Spectral gap of wires joined as a wheel with five spokes

The wires are AD, AE, AF, BC, CD, DE, EF of length 2; AB, AC, BF of length 3. The Hamiltonian is −d²/dx², with ψ continuous and outgoing slopes that add up to zero at each vertex, so λ₁ = 0. Bound the gap λ₂. Does deleting a wire raise it or lower it?

Bounds are rounded outwards (lower ones down, upper ones up). Percentages and ratios come from the printed bounds.

No single cut disconnects the graph, so rearrangement compares it with a ring of the same length 23: λ₂ ≥ 4π²/529 ≥ 0.0746.

From above, take ψ linear on each wire, with A = −1, B = 6, C = 4, D = −2, E = −5, F = −2.

wire | ℓ | ∫ψ′² | ∫ψ | ∫ψ²
AB | 3 | 49/3 | 15/2 | 31
AC | 3 | 25/3 | 9/2 | 13
AD | 2 | 1/2 | −3 | 14/3
AE | 2 | 8 | −6 | 62/3
AF | 2 | 1/2 | −3 | 14/3
BC | 2 | 2 | 10 | 152/3
BF | 3 | 64/3 | 6 | 28
CD | 2 | 18 | 2 | 8
DE | 2 | 9/2 | −7 | 26
EF | 2 | 9/2 | −7 | 26
all | 23 | 84 | 4 | 638/3

With its mean removed, λ₂ ≤ 84/(638/3 − 4²/23) = 2898/7313 ≤ 0.3963.

On all such functions, ∫ψ′² − 0.39∫ψ² has the diagonal (0.6067, 0.1267, 0.4233, 0.72, 0.72, 0.4233) and the off-diagonals −0.63 for ℓ = 2 and −0.5283 for ℓ = 3. Of its pivots 0.607, −0.333, 3.53, 0.861, 0.113, 0.140, one is negative, so these functions' gap exceeds 0.39. The rest of a general ψ vanishes at the vertices, adds its energy without a cross term, and costs at least π²/9. By Cauchy–Schwarz, 1/λ₂ ≤ 1/0.39 + 9/π², so λ₂ ≥ 0.2876. Dividing the wires into equal elements, the same two arguments give:

length | nodes | lower | upper | width/upper | time
1 | 19 | 0.341 | 0.354 | 3.7% | 2 ms
1/2 | 42 | 0.3433 | 0.3464 | 0.89% | 5 ms
1/4 | 88 | 0.34373 | 0.34449 | 0.22% | 9 ms
1/8 | 180 | 0.34383 | 0.34403 | 0.058% | 30 ms

On a wire of length ℓ, a solution of energy k² is fixed by its end values, which allows an exact count. The number of levels below k² is Σ⌊kℓ/π⌋ plus the number of negative Gaussian pivots of the vertex matrix with diagonal Σ cot kℓ and off-diagonals −1/sin kℓ.

Here every kℓ is below π, so only the pivots count.

k | pivots, A to F | count
0.5864 | 0.880, −1.14, 3.97, 1.30, 0.013, 0.0013 | 1
0.58641 | 0.880, −1.14, 3.97, 1.30, 0.012, −0.0049 | 2

The count alone gives 0.343864 ≤ λ₂ ≤ 0.343877, and its lower bound is 4.6 times the first one.

Deleting a wire removes both a connection and some length. The same count is repeated for each wire.

deleted | trial ψ at its vertices | new λ₂ ≥ | new λ₂ ≤ | change of midpoint
BF | 6, −2 | 0.26154 | 0.26155 | −24%
AB | −1, 6 | 0.29784 | 0.29785 | −13%
CD | 4, −2 | 0.23577 | 0.23578 | −31%
AC | −1, 4 | 0.31953 | 0.31954 | −7.1%
AE | −1, −5 | 0.32180 | 0.32181 | −6.4%
DE | −2, −5 | 0.27235 | 0.27236 | −21%
EF | −5, −2 | 0.26034 | 0.26035 | −24%
BC | 6, 4 | 0.21301 | 0.21302 | −38%
AD | −1, −2 | 0.32843 | 0.32844 | −4.5%
AF | −1, −2 | 0.28425 | 0.28426 | −17%

Among these, the largest fall is 38%, for BC.